Counting the levels of CB¹⁰⁺ under −4.5 at R = 2

An electron in ℝ³ has H = −½Δ − 6/r_A − 5/r_B in atomic units, with A and B fixed 2 apart. How many states, not counting spin, lie below E = −4.5?

Intervals for energies are rounded outwards (lower ends down, upper ends up). The percentage comes from the printed numbers.

The united atom, of charge 11, has n < 11/3 there, or 1 + 4 + 9 = 14 states. The classical phase space holds 11.7. None of this is a proof.

With ξ = (r_A+r_B)/2, η = (r_B−r_A)/2 and axial angular momentum ±m, 2r_Ar_B(H + 4.5) splits into
X = −∂(ξ²−1)∂ + m²/(ξ²−1) + 9(ξ²−1) − 22ξ and Y = −∂(1−η²)∂ + m²/(1−η²) + 9(1−η²) − 2η.
Its positive prefactor keeps the number of negative directions, so each pair of eigenvalues with αᵢ + βⱼ < 0 is one level under −4.5, whose united-atom name has l = j+m and n = i+l+1. On Laguerre and Legendre series X and Y are diagonal plus squares. Dropping all squares gives αᵢ ≥ 6(2i+m+1) − m²/4 − 286/9 and βⱼ ≥ l(l+1) − 2. Keeping the squares among the first N and L coefficients raises these floors, and setting the other coefficients to zero gives ceilings. That brackets the number of levels at each m:
N | L | m=0 | m=1 | m≥2 | states | time
0 | 0 | 0–11 | 0–6 | 0–3 | 0–29 | 1 ms
2 | 3 | 5–10 | 2–3 | 0–1 | 9–18 | 5 ms
3 | 5 | 6 | 2 | 0 | 10 | 6 ms

Here are the eigenvalues, each certified to a unit in its last place, and the last β with which each α has a negative sum. All of them grow with m, so the first empty m ends the list.
m = 0: α = −19.5, −10.1, 3.3, …; β = 3.3, 6.4, 11.1, 16.7, 24.6, …. −19.5 pairs up to 16.7 (1sσ to 4fσ); −10.1 pairs up to 6.4 (2sσ, 3pσ).
m = 1: α = −16.1, −4.3, …; β = 8.2, 11.2, 17.0, …. −16.1 pairs up to 11.2 (2pπ, 3dπ).
m = 2: α = −12.4, …; β = 13.4, …. No sum is negative.
That makes exactly 6 + 2×(2) = 10 states.

Compared with the united atom, 4fσ has sunk below −4.5 while 3sσ, 3pπ and 3dδ have risen above −4.5. The last level in is 3pσ, in [−5.48, −5.47], and the first out is 3dδ, in [−4.32, −4.31]. Phase space was 17% too high.

At R = 1, X's last terms become 2.25(ξ²−1) − 11ξ, and Y's 2.25(1−η²) − η.
m = 0: α = −12.6, −7.6, −0.2, …; β = 1.2, 3.1, 7.1, 13.1, …. −12.6 pairs up to 7.1 (1sσ to 3dσ); −7.6 pairs up to 7.1 (2sσ to 4dσ).
m = 1: α = −11.9, −4.9, 4.0, …; β = 3.7, 7.3, 13.2, …. −11.9 pairs up to 7.3 (2pπ, 3dπ); −4.9 pairs up to 3.7 (3pπ).
m = 2: α = −10.7, −2.2, …; β = 7.9, 13.5, …. −10.7 pairs up to 7.9 (3dδ).
m = 3: α = −9.3, …; β = 14.0, …. No sum is negative.
That makes exactly 6 + 2×(3 + 1) = 14 states. From R = 2, the list gains 3dδ, 3pπ and 4dσ but loses 4fσ.

At R = 4, X's last terms become 36(ξ²−1) − 44ξ, and Y's 36(1−η²) − 4η.
m = 0: α = −35.0, −14.1, 11.0, …; β = 7.3, 14.6, 27.3, 32.5, 40.6, …. −35.0 pairs up to 32.5 (1sσ to 4fσ); −14.1 pairs up to 7.3 (2sσ).
m = 1: α = −25.7, −2.5, …; β = 18.5, 24.9, 35.0, …. −25.7 pairs up to 24.9 (2pπ, 3dπ).
m = 2: α = −16.2, …; β = 29.6, …. No sum is negative.
That makes exactly 5 + 2×(2) = 9 states. From R = 2, the list loses 3pσ.